Where Temple's bound loses for ¹Σg⁺, ³Σu⁺ and ¹Σu⁺ in He₂H₃⁵⁺ (line, R = 1.5 bohr)

Two electrons move in the continuum around fixed nuclei: H(1), He(1), H(2), He(2) and H(3) lie on a line in that order, with spacing R, where R = 1.5. In atomic units Ĥ = h₁ + h₂ + 1/r₁₂, with h = −∇²/2 − 1/r_H(1) − 2/r_He(1) − 1/r_H(2) − 2/r_He(2) − 1/r_H(3). Energies omit the nuclear repulsion, 4·2/1.5 + 2·1/3 + 4/3 + 2·2/4.5 + 1/6 ≈ 8.389. The point group is D∞h, of whose rotations about the z axis only multiples of 45° are used to sort the states. In each of the sectors ¹Σg⁺ (totally symmetric), ³Σu⁺ (transforming like z) and ¹Σu⁺, the levels are E₀ ≤ E₁ ≤ …, with each multiplet counted once. How is a trial function's residual spread over kinetic energy, and what does weighting it gain?

Bounds are rounded outwards (lower ones and ρ down, upper ones up), and gaps and percentages come from the printed numbers. Gaps, w and w·m are rounded up, and shares of ‖r‖² down.

Certified lower bounds on the levels of h include −4.329 (1σg), −4.179 (1σu), −3.085 (2σg) and −2.428 (2σu). Their sums bound the levels of Ĥ, as the repulsion is positive. Bazley's projection, 1/r₁₂ ≥ (Q r₁₂ Q)⁻¹ with Q spanned by the pairs of 31 orbitals, restores part of it:

sector | some low configurations without repulsion | Bazley's E₀ ≥ | Bazley's E₁ ≥
¹Σg⁺ | (1σg)² −8.658, (1σu)² −8.358, 1σg 2σg −7.414 | −8.175 | −7.481
³Σu⁺ | 1σg 1σu −8.508, 1σu 2σg −7.264, 1σg 2σu −6.757 | −8.148 | −6.766
¹Σu⁺ | 1σg 1σu −8.508, 1σu 2σg −7.264, 1σg 2σu −6.757 | −7.522 | −6.659

For a normalized ψ of K symmetrized correlated Gaussians, λ = ⟨Ĥ⟩ is an upper bound and r = (Ĥ − λ)ψ is the residual. If λ < ρ ≤ E₁, then (Ĥ − E₀)(Ĥ − ρ) ≥ 0, which gives Temple's E₀ ≥ λ − ‖r‖²/(ρ − λ). Even with half its kinetic energy, h is certified to stay above −7.7. So with T the electrons' kinetic energy and any s > 0, Ĥ + c ≥ (T + s)/2 for c = 15.4 + s/2. Dividing the product by Ĥ + c discounts the residual's short wavelengths, and gives the weighted bound E₀ ≥ λ − μ(ρ + c)/(ρ − λ) for a certified μ ≥ 2⟨r|(T + s)⁻¹|r⟩. Both norms are rounded up far enough to cover the rounding of λ.

Both norms come from m(t) = ⟨r|exp(−tT)|r⟩, in which kinetic energies above about 1/t are damped: ‖r‖² = m(0), and μ must be at least 2∫exp(−st)m(t)dt over t > 0. That integrand is convex, so trapezoids overestimate it, and any μ ≥ Σ w·m will do. The weight w is exp(−st) times the lengths of the intervals beside t, with 2/s for the unbounded one. Each sector's first table has m for several bases, and that sum for the largest, all rounded up. Its second compares some smaller bases' gaps with their error, estimated by the height δ of their λ above the best one.

¹Σg⁺ has ρ = −7.481, s = 5 and c = 17.9:

t | m, K = 16 | m, K = 64 | m, K = 256 | w | w·m
0 | 2.72 | 0.461 | 0.0792 | 1.00×10⁻⁶ | 7.92×10⁻⁸
1×10⁻⁶ | not computed | not computed | 0.00880 | 5.00×10⁻⁶ | 4.40×10⁻⁸
5×10⁻⁶ | not computed | not computed | 0.00331 | 1.90×10⁻⁵ | 6.29×10⁻⁸
2×10⁻⁵ | not computed | 0.0882 | 0.00129 | 9.50×10⁻⁵ | 1.23×10⁻⁷
0.0001 | not computed | 0.0402 | 0.000391 | 0.000480 | 1.88×10⁻⁷
0.0005 | 0.553 | 0.0142 | 0.000130 | 0.00190 | 2.47×10⁻⁷
0.002 | 0.190 | 0.00535 | 4.84×10⁻⁵ | 0.00941 | 4.56×10⁻⁷
0.01 | 0.0583 | 0.00157 | 1.26×10⁻⁵ | 0.0457 | 5.76×10⁻⁷
0.05 | 0.0147 | 0.000318 | 2.09×10⁻⁶ | 0.148 | 3.10×10⁻⁷
0.2 | 0.00302 | 4.14×10⁻⁵ | 2.24×10⁻⁷ | 0.203 | 4.55×10⁻⁸

The sum is at most 2.14×10⁻⁶. With μ = 2.14×10⁻⁶ and λ = −8.1685459 the gap is 2.14×10⁻⁶·10.419/0.6875459 ≤ 0.0000325, against Temple's 0.0792/0.6875459 ≤ 0.116. So E₀ ∈ [−8.1685784, −8.1685459].

K | λ | δ | ‖r‖² | μ | Temple gap/δ | weighted gap/δ
1 | −7.725 | 0.444 | 10.2 | 0.574 | 94 | 55
2 | −8.020 | 0.149 | 8.83 | 0.202 | 110 | 26
4 | −8.108 | 0.0605 | 5.68 | 0.0845 | 150 | 23
8 | −8.149 | 0.0195 | 3.94 | 0.0306 | 302 | 24
64 | −8.16844 | 0.000106 | 0.461 | 0.000242 | 6326 | 35

³Σu⁺ has ρ = −6.766, s = 5 and c = 17.9:

t | m, K = 16 | m, K = 64 | m, K = 256 | w | w·m
0 | 1.83 | 0.399 | 0.0713 | 1.00×10⁻⁶ | 7.13×10⁻⁸
1×10⁻⁶ | not computed | not computed | 0.00373 | 5.00×10⁻⁶ | 1.87×10⁻⁸
5×10⁻⁶ | not computed | not computed | 0.00113 | 1.90×10⁻⁵ | 2.15×10⁻⁸
2×10⁻⁵ | not computed | 0.0544 | 0.000494 | 9.50×10⁻⁵ | 4.70×10⁻⁸
0.0001 | 0.623 | 0.0227 | 0.000169 | 0.000480 | 8.12×10⁻⁸
0.0005 | 0.265 | 0.00746 | 5.32×10⁻⁵ | 0.00190 | 1.02×10⁻⁷
0.002 | 0.135 | 0.00273 | 2.04×10⁻⁵ | 0.00941 | 1.92×10⁻⁷
0.01 | 0.0418 | 0.000676 | 5.49×10⁻⁶ | 0.0457 | 2.51×10⁻⁷
0.05 | 0.00753 | 0.000118 | 9.05×10⁻⁷ | 0.148 | 1.34×10⁻⁷
0.2 | 0.00149 | 1.59×10⁻⁵ | 1.06×10⁻⁷ | 0.203 | 2.16×10⁻⁸

The sum is at most 9.41×10⁻⁷. With μ = 9.41×10⁻⁷ and λ = −8.14425904 the gap is 9.41×10⁻⁷·11.134/1.37825904 ≤ 0.00000761, against Temple's 0.0713/1.37825904 ≤ 0.0518. So E₀ ∈ [−8.14426665, −8.14425904].

K | λ | δ | ‖r‖² | μ | Temple gap/δ | weighted gap/δ
4 | −8.095 | 0.0493 | 5.73 | 0.0772 | 87 | 13
8 | −8.131 | 0.0133 | 3.98 | 0.0235 | 219 | 14
16 | −8.1414 | 0.00286 | 1.83 | 0.00558 | 465 | 16
32 | −8.14380 | 0.000459 | 0.991 | 0.00104 | 1567 | 18
64 | −8.144212 | 4.70×10⁻⁵ | 0.399 | 0.000116 | 6160 | 20

¹Σu⁺ has ρ = −6.659, s = 5 and c = 17.9:

t | m, K = 16 | m, K = 64 | m, K = 256 | w | w·m
0 | 2.30 | 0.568 | 0.0859 | 5.00×10⁻⁶ | 4.30×10⁻⁷
5×10⁻⁶ | not computed | not computed | 0.00685 | 2.00×10⁻⁵ | 1.37×10⁻⁷
2×10⁻⁵ | not computed | not computed | 0.00252 | 9.50×10⁻⁵ | 2.40×10⁻⁷
0.0001 | not computed | 0.0694 | 0.000796 | 0.000480 | 3.83×10⁻⁷
0.0005 | 0.663 | 0.0252 | 0.000264 | 0.00190 | 5.02×10⁻⁷
0.002 | 0.321 | 0.00950 | 8.78×10⁻⁵ | 0.00941 | 8.27×10⁻⁷
0.01 | 0.118 | 0.00293 | 2.57×10⁻⁵ | 0.0457 | 1.18×10⁻⁶
0.05 | 0.0280 | 0.000670 | 5.37×10⁻⁶ | 0.148 | 7.95×10⁻⁷
0.2 | 0.00450 | 9.88×10⁻⁵ | 7.50×10⁻⁷ | 0.203 | 1.53×10⁻⁷

The sum is at most 4.65×10⁻⁶. With μ = 4.65×10⁻⁶ and λ = −7.4481446 the gap is 4.65×10⁻⁶·11.241/0.7891446 ≤ 0.0000663, against Temple's 0.0859/0.7891446 ≤ 0.109. So E₀ ∈ [−7.4482109, −7.4481446].

K | λ | δ | ‖r‖² | μ | Temple gap/δ | weighted gap/δ
2 | −7.265 | 0.183 | 6.96 | 0.231 | 63 | 23
4 | −7.367 | 0.0811 | 5.39 | 0.116 | 94 | 23
8 | −7.417 | 0.0311 | 3.46 | 0.0519 | 147 | 25
32 | −7.4465 | 0.00164 | 1.21 | 0.00339 | 937 | 30
64 | −7.44794 | 0.000205 | 0.568 | 0.000481 | 3512 | 33

At most 2.72 m(t) of ‖r‖² can lie at kinetic energies T < 1/t, so the rest lies higher. That share is shown for the largest basis, using a lower bound on its ‖r‖². The table also gives the factors by which the error and the two norms fall as K grows, and the enclosure's width relative to the ionization energy (the ion's ground energy, from a separate trial function, less this level's upper bound: −4.328 + 8.168 = 3.840 for ¹Σg⁺, −4.328 + 8.144 = 3.816 for ³Σu⁺, −4.328 + 7.448 = 3.120 for ¹Σu⁺).

sector | share of ‖r‖² | K | δ falls by | μ by | ‖r‖² by | width | seconds for the largest basis
¹Σg⁺ | 1 − 2.72·0.00331/0.0791 ≥ 88% at T > 200000 | 4 → 64 | 571 | 349 | 12 | 0.00085% | 100
³Σu⁺ | 1 − 2.72·0.00373/0.0711 ≥ 85% at T > 1000000 | 16 → 64 | 61 | 48 | 4.6 | 0.00020% | 97
¹Σu⁺ | 1 − 2.72·0.00685/0.0858 ≥ 78% at T > 200000 | 8 → 64 | 152 | 108 | 6.1 | 0.0021% | 91